Ising model on the ruby lattice, with J₁, J₂, J₃, J₄, J₅ and J₇

The infinite ruby lattice has sites (−1,−1), (2,−1), (1,1), (3,1), (−1,2), (1,3), repeated with periods (5,0) and (0,5), with metric R² = x² + xy + y². Each site has a spin σ = ±1, and H = Σ J σᵢσⱼ, counting each pair once, with couplings labelled by symmetry class.

class | R² | example | pairs per site
1 | 3 | (2,−1) to (1,1) | 1
2 | 4 | (1,1) to (3,1) | 1
3 | 7 | (4,−1) to (1,1) | 1
4 | 9 | (−2,1) to (1,1) | 1
5 | 12 | (−1,−1) to (1,1) | 1/2
7 | 19 | (1,−2) to (3,1) | 2

Bound the ground-state energy per site, E₀, for (J₁, J₂, J₃, J₄, J₅, J₇) = (−12, −4, 1, 3, 4, 3), (6, −2, 2, 2, 3, 2), (5, 3, 2, 2, −2, 2), (−3, 3, −1, 2, −1, 1) and (3, 1, 1, 1, −1, 1).

With spatial averages C = ⟨σᵢσⱼ⟩, the energy per site is E = J₁C₁ + J₂C₂ + J₃C₃ + J₄C₄ + (1/2)J₅C₅ + 2J₇C₇. An inequality that holds in every state of a small cluster can be averaged over all the cluster's symmetry images. That makes it a linear constraint on these moments in any configuration, periodic or not. Below, a, b, c, … are the values on a cluster's sites, in order, and brackets give the classes of their pairs. Each step adds a constraint that the last optimum violates, and minimizes E again. The steps were picked from a wider search, with the final certificate known.

For (−12, −4, 1, 3, 4, 3), E = −12C₁ − 4C₂ + C₃ + 3C₄ + 2C₅ + 6C₇. Term by term, E ≥ −28 at the moments (C₁, C₂, C₃, C₄, C₅, C₇) = (1, 1, −1, −1, −1, −1).
On the triangle a (−2,1), b (1,1), c (−1,2) [ac, bc in class 1; ab in 4], ⟨(a+b−c)²⟩ = 3 − 4C₁ + 2C₄ ≥ 1, as the sum is odd, so L₁ = 1 − 2C₁ + C₄ ≥ 0. It was −2 at the last optimum; now linear programming gives E ≥ −22 at (1, 1, −1, 1, −1, −1).
On the equilateral triangle a (4,−1), b (−1,2), c (2,4) [all pairs in class 7], (a+b+c)² ≥ 1 gives L₂ = 1 + 3C₇ ≥ 0. It was −2; now E ≥ −18 at (1, 1, −1, 1, −1, −1/3).
On (2,−1), (1,1), (3,1) [ab in 1; bc in 2; ac in 3], (a−b+c)² ≥ 1 gives L₃ = 1 − C₁ − C₂ + C₃ ≥ 0. It was −2; now E ≥ −16 at (1, 1, 1, 1, −1, −1/3).
On (4,−1), (1,1), (−1,2) [bc in 1; ab in 3; ac in 7], (a−b+c)² ≥ 1 gives L₄ = 1 − C₁ − C₃ + C₇ ≥ 0. It was −4/3; now E ≥ −38/3 at (1/3, 1, 1/3, −1/3, −1, −1/3).
The certificate is E + 38/3 = 3L₁ + (7/6)L₂ + (7/2)L₃ + (5/2)L₄ + (1/2)(1 − C₂) + 2(1 + C₅), in which no term is negative. From above, a search of periodic cells suggests σ = −1 only where y ≡ 1, 2, 3, 4 mod 10 (12-site cell). Per cell 4 of 12, 0 of 12, 4 of 12, 8 of 12, 6 of 6 and 16 of 24 pairs are antiparallel, which matches the optimum, so E₀ = −38/3.
Relative to the ordering energy (a uniformly random configuration’s energy minus this one’s), 38/3, the gap went 121%, 74%, 42%, 26%, 0, and dropping one constraint reopens it to 42% (L₁), 18% (L₂), 42% (L₃) or 26% (L₄). For general couplings the multipliers are J₄ on L₁, (J₁ + J₃ + 2J₄ + 4J₇)/6 on L₂, (J₃ − J₁ − 2J₄)/2 on L₃, (−J₁ − J₃ − 2J₄)/2 on L₄, (J₁ − 2J₂ − J₃ + 2J₄)/2 on (1 − C₂) and J₅/2 on (1 + C₅). Varying J₅ alone, the proof holds for J₅ ≥ 0.

For (6, −2, 2, 2, 3, 2), E = 6C₁ − 2C₂ + 2C₃ + 2C₄ + (3/2)C₅ + 4C₇. With L₁ to L₄, E ≥ −89/6 at (−1, 1, −1, −1, −1, −1/3).
On the sites of L₄, (a+b+c)² ≥ 1 gives L₅ = 1 + C₁ + C₃ + C₇ ≥ 0. It was −4/3; now E ≥ −73/6 at (−1, 1, 1/3, −1, −1, −1/3).
On the sites of L₃, (a+b−c)² ≥ 1 gives L₆ = 1 + C₁ − C₂ − C₃ ≥ 0. It was −4/3; now E ≥ −19/2 at (−1, 1, −1, −1, −1, 1).
On (2,−1), (−2,1), (1,1) [ac in 1; bc in 4; ab in 5], (a+b+c)² ≥ 1 gives L₇ = 1 + C₁ + C₄ + C₅ ≥ 0. It was −2; now E ≥ −15/2 at (−1/3, 1, −1/3, −1, 1/3, −1/3).
On (1,−2), (−2,1), (1,1) [all pairs in class 4], (a+b+c)² ≥ 1 gives L₈ = 1 + 3C₄ ≥ 0. It was −2; now E ≥ −43/6 at (−1/3, 1, −1/3, −1/3, −1/3, −1/3).
On a (1,−2), b (2,−1), c (−2,1), d (1,1), e (−1,2) [ab, bd, ce, de in 1; ac, ad, be, cd in 4; ae, bc in 5], ⟨(a+b+c+d+e)²⟩ = 5 + 8C₁ + 8C₄ + 4C₅ ≥ 1, so L₉ = 1 + 2C₁ + 2C₄ + C₅ ≥ 0. It was −2/3; now E ≥ −41/6 at (−1/3, 1, −1/3, 1/3, −1, −1/3).
On (1,−2), (1,1), (3,1) [bc in 2; ab in 4; ac in 7], (a−b+c)² ≥ 1 gives L₁₀ = 1 − C₂ − C₄ + C₇ ≥ 0. It was −2/3; now E ≥ −37/6 at (−1/3, 1, −1/3, −1/3, 1/3, −1/3).
The certificate is E + 37/6 = (1/6)L₂ + (5/2)L₅ + (1/2)L₆ + (3/2)L₉ + L₁₀ + (1/2)(1 − C₂). Take σ = −1 only where 9x − y ≡ 1, 2, 3, 4, 6, 8, 17, 19 mod 20 (24-site cell). Per cell 16 of 24, 0 of 24, 16 of 24, 16 of 24, 4 of 12 and 32 of 48 pairs are antiparallel, which matches the optimum, so E₀ = −37/6.
Relative to the ordering energy, 37/6, the gap went 141%, 97%, 54%, 22%, 16%, 11%, 0, and dropping one constraint reopens it to 49% (L₅), 5.4% (L₆), 16% (L₉) or 11% (L₁₀). Dropping just L₂ costs nothing. The simpler choice of σ = −1 only where y ≡ 1, 4, 7, 8 mod 10 (12-site cell) has moments (−1, −1/3, 1/3, 1, −1, −1/3), so the certificate's nonzero term is 1 − C₂ = 4/3, and it lies (1/2)·(4/3) = 2/3 above the lower bound.

For (5, 3, 2, 2, −2, 2), E = 5C₁ + 3C₂ + 2C₃ + 2C₄ − C₅ + 4C₇. With L₁ to L₁₀, E ≥ −29/3 at (−1, −1, 1/3, 0, 1, −1/3).
On the sites of L₁, (a+b+c)² ≥ 1 gives L₁₁ = 1 + 2C₁ + C₄ ≥ 0. It was −1; now E ≥ −25/3 at (−1/3, −1, −1/3, −1/3, 1, −1/3).
On the sites of L₃, (a+b+c)² ≥ 1 gives L₁₂ = 1 + C₁ + C₂ + C₃ ≥ 0. It was −2/3; now E ≥ −7 at (−1/3, −1, 1/3, −1/3, 1, −1/3).
On (1,1), (3,1), (1,3) [all pairs in class 2], (a+b+c)² ≥ 1 gives L₁₃ = 1 + 3C₂ ≥ 0. It was −2; now E ≥ −19/3 at (−1/3, −1/3, −1/3, −1/3, 1, −1/3).
On a (1,−2), b (2,−1), c (4,−1), d (1,1), e (3,1), f (−1,2) [ab, bd, ce, df in 1; bc, de in 2; be, cd in 3; ad, bf in 4; af in 5; ac, ef in a further class 6, with R² = 13; ae, cf in 7], ⟨(2a+b+c+d+2e−f)²⟩ = 12 + 8C₁ + 6C₂ + 6C₃ + 2C₄ − 4C₅ + 6C₇, so L₁₄ = 6 + 4C₁ + 3C₂ + 3C₃ + C₄ − 2C₅ + 3C₇ ≥ 0. It was −2/3; now E ≥ −6 at (−1/3, −1/3, −1/3, −1/3, 2/3, −1/3).
On (2,−1), (−2,1), (1,3) [ab in 5; ac in 6; bc in 7], (b+c−a)² ≥ 1 gives 1 − C₅ + C₇ − C₆ ≥ 0. On a (2,−1), b (4,−1), c (1,1), d (3,1), e (−1,2) [ac, bd, ce in 1; ab, cd in 2; ad, bc in 3; ae in 4; de in 6; be in 7], ⟨(a+b+c+d+e)²⟩ = 5 + 6C₁ + 4C₂ + 4C₃ + 2C₄ + 2C₇ + 2C₆ ≥ 1, so 2 + 3C₁ + 2C₂ + 2C₃ + C₄ + C₇ + C₆ ≥ 0. Adding these two cancels C₆ and leaves L₁₅ = 3 + 3C₁ + 2C₂ + 2C₃ + C₄ − C₅ + 2C₇ ≥ 0. It was −1; now E ≥ −5 at (−1, −1/3, 1/3, 1, 1/3, −1/3).
The certificate is E + 5 = (2/3)L₂ + L₁₁ + (1/3)L₁₃ + L₁₅. Take σ = −1 only at (−1,−3), (2,−1), (3,1), (1,3), (2,4), (3,6), with periods (5,0), (−5,10) (12-site cell). Per cell 8 of 12, 8 of 12, 4 of 12, 8 of 12, 0 of 6 and 16 of 24 pairs are antiparallel, and the moments are (−1/3, −1/3, 1/3, −1/3, 1, −1/3), so E₀ = −5.
Relative to the ordering energy, 5, the gap went 93%, 67%, 40%, 27%, 20%, 0, and dropping one constraint reopens it to 27% (L₂), 11% (L₁₁), 13% (L₁₃) or 20% (L₁₅). The simpler choice of σ = +1 only where x ≡ 2, 3 mod 5 (6-site cell) has moments (−1/3, −1/3, 1, −1/3, 1, −1/3), so the certificate's nonzero term is L₁₅ = 4/3, and it lies 4/3 above the lower bound.

For (−3, 3, −1, 2, −1, 1), E = −3C₁ + 3C₂ − C₃ + 2C₄ − (1/2)C₅ + 2C₇. With L₁ to L₁₅, E ≥ −25/6 at (1/3, −1/3, 1/3, −1/3, 1, −1/3).
On the sites of L₇, (b+c−a)² ≥ 1 gives L₁₆ = 1 − C₁ + C₄ − C₅ ≥ 0. It was −2/3; now E ≥ −23/6 at (1/3, −1/3, 1/3, −1/3, 1/3, −1/3).
On the sites of L₉, ⟨(a−b+c+d−e)²⟩ = 5 − 8C₁ + 8C₄ − 4C₅ ≥ 1, so L₁₇ = 1 − 2C₁ + 2C₄ − C₅ ≥ 0. It was −2/3; now E ≥ −7/2 at (1/3, −1/3, 1/3, −1/3, −1/3, −1/3).
On a (2,−1), b (4,−1), c (1,1), d (3,1), e (−1,2), f (1,3), add these lines, whose means follow the arrows:
  −2(ac + bd + ce) → −6C₁
  3ab + 2cd → 5C₂
  −2(ad + bc) → −4C₃
  2ae → 2C₄
  2be → 2C₇
  af + bf − 2de → 0, in class 6
Over 2⁶ states the least sum is −5, so L₁₈ = 5 − 6C₁ + 5C₂ − 4C₃ + 2C₄ + 2C₇ ≥ 0. It was −4/3; now E ≥ −19/6 at (1/3, −1/3, 0, −1/3, −1/3, −1/3).
The certificate is E + 19/6 = (1/4)L₁ + (1/2)L₂ + (1/12)L₈ + (7/12)L₁₃ + (1/2)L₁₇ + (1/4)L₁₈. Take σ = −1 only where 4x − y ≡ 1, 3, 7, 8, 12, 14, 16, 19 mod 20 (24-site cell). Per cell 8 of 24, 16 of 24, 12 of 24, 16 of 24, 8 of 12 and 32 of 48 pairs are antiparallel, which matches the optimum, so E₀ = −19/6.
Relative to the ordering energy, 19/6, the gap went 32%, 21%, 11%, 0, and dropping one constraint reopens it to 5.3% (L₁), 32% (L₂), 1.3% (L₈), 25% (L₁₃), 11% (L₁₇) or 11% (L₁₈). As C₁ = 1/3 − (1/2)L₁ + (1/6)L₈, any configuration within ε of E₀ has 1/3 − 2ε ≤ C₁ ≤ 1/3 + 2ε.

For (3, 1, 1, 1, −1, 1), E = 3C₁ + C₂ + C₃ + C₄ − (1/2)C₅ + 2C₇. With L₁ to L₁₈, E ≥ −17/6 at (−1, −1/3, 1/3, 1, 1/3, −1/3).
On the sites of L₇, (a−b+c)² ≥ 1 gives L₁₉ = 1 + C₁ − C₄ − C₅ ≥ 0. It was −4/3; now E ≥ −8/3 at (−2/3, −1/3, 0, 1/3, 0, −1/3).
On a (3,−4), b (6,−4), c (4,−3), d (1,−2), e (6,−2), f (−1,−1), g (2,−1), k (4,−1), l (7,−1), m (−2,1), o (1,1), p (3,1), r (6,1), s (−1,2), t (4,2), u (1,3), v (−1,4), w (2,4), add:
  5(dg + ek + go + kp + os + pt) + 4(fm + lr) + 3(ac + bc + df + el + ms + rt + uv + uw) → 62C₁
  5(cg + ck + ou + pu) + 4(gk + op) + 2(ad + be + sv + tw) → 36C₂
  4(cd + ce + gp + ko + su + tu) + 2(ag + bk + ov + pw) → 32C₃
  ab + do + ep + gs + kt + vw → 6C₄
  −2(fo + gm + kr + lp) − 3(ds + et) → −14C₅
  3(cf + cl + dp + eo + gt + ks + mu + ru) + ae + ao + bd + bp + gv + kw + sw + tv → 32C₇
  cs + ct + du + eu − (am + br + fv + lw) → 0, in a further class 8, with R² = 25
  cm + cr + fu + lu − (as + bt + dv + ew) → 0, in a further class 10, with R² = 28
Over 2¹⁸ states the least sum is −54, so L₂₀ = 27 + 31C₁ + 18C₂ + 16C₃ + 3C₄ − 7C₅ + 16C₇ ≥ 0. It was −4; now E ≥ −31/12 at (−1/2, 0, −1/6, 0, 1/2, −1/3).
On a (1,−2), b (6,−2), c (2,−1), d (4,−1), e (−2,1), f (1,1), g (3,1), k (6,1), l (−1,2), m (4,2), o (1,3), p (−1,4), r (2,4), s (−2,6), t (1,6), add:
  ac + bd + cf + dg + el + fl + gm + km + op + or + ps + rt → 12C₁
  fg + fo + go → 3C₂
  cg + df + fp + gr + lo + mo → 6C₃
  −(ae + bk + st) → −3C₄
  −(al + bm + ce + dk + pt + rs) → −6C₅
  ag + bf + cm + cp + dl + dr + eo + fs + gt + ko + lr + mp → 12C₇
Over 2¹⁵ states the least sum is −12, so L₂₁ = 4 + 4C₁ + C₂ + 2C₃ − C₄ − 2C₅ + 4C₇ ≥ 0. It was −2/3; now E ≥ −277/108 at (−25/54, −4/27, −11/54, −2/27, 1/6, −1/3).
On a cluster of 18 sites, optimized weights (not listed), checked on all 2¹⁸ states, give L₂₂ = 76 + 93C₁ + 54C₂ + 48C₃ + 24C₄ − 9C₅ + 42C₇ ≥ 0. It was −19/9; now E ≥ −251/98 at (−67/147, −15/49, 1/21, −13/147, 53/147, −1/3).
The certificate is E + 251/98 = (13/42)L₂ + (129/196)L₁₁ + (29/98)L₁₅ + (3/196)L₂₀ + (2/49)L₂₁ + (1/588)L₂₂. Take σ = −1 only at (4,−11), (1,−9), (6,−9), (4,−8), (−3,−6), (−1,−6), (4,−6), (1,−4), (6,−4), (8,−4), (−4,−2), (1,−2), (−3,−1), (−1,−1), (4,−1), (7,−1), (1,1), (8,1), (4,2), (−4,3), (1,3), (6,3), (−6,4), (−1,4), (−4,6), (1,6), (−6,7), (−1,7), (4,7), (6,8), (2,9), (−2,11), (3,11), (−1,12), with periods (15,0), (−10,20) (72-site cell). Per cell 52 of 72, 48 of 72, 32 of 72, 40 of 72, 10 of 36 and 96 of 144 pairs are antiparallel, and the moments are (−4/9, −1/3, 1/9, −1/9, 4/9, −1/3), so −251/98 ≤ E₀ ≤ −23/9. The gap, (3/196)·(2/9) + (1/588)·(4/3) = 5/882, comes from L₂₀ = 2/9 and L₂₂ = 4/3. The search did not close it.
Relative to the ordering energy, 23/9, the gap went 11%, 4.3%, 1.1%, 0.36%, 0.22%, and dropping one constraint widens it to 11% (L₂), 11% (L₁₁), 3.7% (L₁₅), 0.27% (L₂₀), 1.1% (L₂₁) or 0.36% (L₂₂). The simpler choice of σ = −1 only at (2,−6), (−2,−4), (6,−4), (8,−4), (−6,−3), (−1,−3), (4,−3), (−6,−1), (2,−1), (7,−1), (−4,1), (−2,1), (1,1), (3,1), (8,1), (1,3), (6,3), (−6,4), (−3,4), (2,4), (4,4), (−2,6), (6,6), (−6,7), (−4,8), (1,8), (6,8), with periods (15,0), (0,15) (54-site cell) has moments (−11/27, −1/27, −7/27, −5/27, 1/3, −1/3), so the certificate's nonzero terms are L₂₀ = 4/3 and L₂₂ = 20/9, and it lies (3/196)·(4/3) + (1/588)·(20/9) = 32/1323 above the lower bound.

The searches whose results were kept took 3 s.